Local-energy lower bounds in the S sector of charges −2, −1, +3 with masses 2, 1, 1

Particles 1, 2 and 3 have charges −2, −1, +3 and masses 2, 1, 1, and move in continuous space. With ħ = 1,
H = p₁²/4 + p₂²/2 + p₃²/2 − 6/r₁ − 3/r₂ + 2/r₁₂,
where r₁ and r₂ are measured from particle 3 and p₃ = −p₁ − p₂.
The S sector has L = 0 and even parity. Its continuum starts at E∞ = −12, the 1s energy of the pair (1, 3), whose reduced mass is 2/3. Bound the bottom E₁ of its spectrum from below without knowing any higher level, with gaps relative to the binding energy B = E∞ − E₁.

Bounds and the final range are rounded outwards (lower ends down, upper ends up). Gaps come from the printed numbers.

Barta's inequality. Take φ = exp(−S), which needn't be normalizable. Writing ψ = φf gives ⟨H⟩ = ∫ |φ|² Σᵢ|∇ᵢf|²/(2mᵢ) + ⟨Hφ/φ⟩, so E₁ is at least the infimum of the local energy Hφ/φ = V + Σᵢ(ΔᵢS − |∇ᵢS|²)/(2mᵢ). The poles of the potential V cancel if S's slope in each distance is exactly that pair's reduced mass times its attraction, here (2/3) × 6, 0.5 × 3 and −(2/3) × 2. That gives S₀ = 4r₁ + 1.5r₂ − (4/3)r₁₂ and, with θᵢ the angle at particle i,
Hφ/φ = −187/12 + (8/3) cos θ₁ + 2 cos θ₂ − 6 cos θ₃.
This is least on a straight line, since a stationary triangle would need all three cosines' coefficients to share a strict sign. With particle 1, 2 or 3 in the middle it is −22.25, −251/12 or −59/12, so E₁ ≥ −22.25. Dropping the repulsion and p₃² gives −40.5, which is worse. From above, 140 Hylleraas terms give E₁ ≤ −12.3897, which sets the scale B ≈ 0.3897.

Cubic corrections. Take S = S₀ + P/(ℓ² + r₁² + r₂²) with ℓ = 0.9, where the cubic P leaves those slopes unchanged wherever two particles meet. Hφ/φ is concave in P, so the best P solves a convex problem. Its terms were dropped one at a time, always the one least missed on a sample of triangles. The table admits them in the reverse order, and gives the best bound so far:
term added | E₁ ≥ | gap/B
r₁₂² | −22.25 | 25
r₂(r₁² − r₁₂²) | −20.94 | 22
r₁³ | −17.11 | 12
r₂³ | −16.77 | 11
[r₁r₂(r₁ + r₂ − r₁₂) + r₁₂(r₁² + r₂²)/2] | −16.75 | 11
r₁₂³ | −16.57 | 11
r₁(r₂² − r₁₂²) | −15.17 | 7.1
r₂² | −14.92 | 6.5
r₁² | −14.69 | 5.9
r₁₂(r₁² − r₂²) | −14.69 | 5.9
With all the terms, ℓ = 0.2 gives −16.01, ℓ = 0.4 gives −15.14, ℓ = 2 gives −16.16 and ℓ = 5 gives −18.98.

Certificates. Clearing denominators turns Hφ/φ − E into a polynomial of degree 11, and its Bernstein coefficients are checked to be nonnegative on boxes of size and shape that cover all triangles, however large. With P's coefficients rounded, which can cost a little,
P = 1.3r₁₂² − 1.1r₁³ − 0.54r₂(r₁² − r₁₂²) proves E₁ ≥ −17.22;
P = 1.26r₁₂² − 0.711r₁³ − 0.257r₂³ − 0.418r₂(r₁² − r₁₂²) proves E₁ ≥ −16.78;
P = 0.545r₁² + 0.389r₂² + 1.2r₁₂² − 1.86r₁³ − 1.19r₂³ − 0.992r₁₂³ − 1.1r₁(r₂² − r₁₂²) − 1.7r₂(r₁² − r₁₂²) + 1.85[r₁r₂(r₁ + r₂ − r₁₂) + r₁₂(r₁² + r₂²)/2] proves E₁ ≥ −14.72. On a few triangles, the local energy of S₀ compares as follows with that for the last P, whose three parts use the unrounded slopes:
r₁, r₂, r₁₂ | Hφ/φ for S₀ | S's three slopes | V | terms linear in S | quadratic term | Hφ/φ
0.3, 0.6, 0.6 | −14.7 | 3.89, 1.28, 0.311 | −21.7 | 22.6 | −14.8 | −13.9
0.3, 1.5, 1.2 | −22.3 | 3.99, 0.211, 0.838 | −20.3 | 21.0 | −11.9 | −11.2
0.3, 1.5, 1.8 | −4.9 | 3.95, 0.375, 0.691 | −20.9 | 19.1 | −12.3 | −14.1
0.6, 0.3, 0.3 | −20.9 | 3.18, 1.65, −0.351 | −13.3 | 17.4 | −15.7 | −11.6
0.6, 0.9, 1.2 | −10.5 | 3.27, 1.06, 0.653 | −11.667 | 7.885 | −9.955 | −13.737
0.6, 3, 3 | −14.0 | 3.93, 0.0763, 0.663 | −10.3 | 9.6 | −12.1 | −12.8
1.5, 0.6, 1.2 | −17.6 | 1.96, 1.87, 0.348 | −7.3 | 8.4 | −8.9 | −7.8
1.8, 2.4, 3 | −12.4 | 2.66, 0.946, 0.411 | −3.92 | 1.73 | −6.95 | −9.14

What holds the cubic bound down at ℓ = 0.9. The dual optimum (uncertified) is a distribution over the triangles where Hφ/φ is least. Each row merges nearby triangles and shows the heaviest:
weight | r₁, r₂, r₁₂
50% | 0.40, 1.07, 1.26
22% | 0.297, 0.297, ≈ 0 (flat)
10% | infinitely large, as 1.00 : 1.00 : ≈ 0 (flat)
9% | ≈ 0, 0.686, 0.686 (flat)
8% | infinitely large, as ≈ 0 : 1.00 : 1.00 (flat)
1% | infinitely large, as 1.00 : ≈ 0 : 1.00 (flat)
< 1% | all others

Higher degrees. Take S = S₀ + P/(ℓ² + r₁² + r₂²)ⁿ, with P of degree 2n + 1 and ℓ from a coarse scan:
n | coefficients | ℓ | E₁ ≥ | gap/B | seconds
1 | 10 | 0.9 | −14.69 | 5.9 | 0.9
2 | 40 | 0.6 | −12.597 | 0.53 | 7
3 | 98 | 0.4 | −12.4211 | 0.081 | 50
So −12.4211 ≤ E₁ ≤ −12.3897. The binding energy lies between 0.3897 and 0.4211.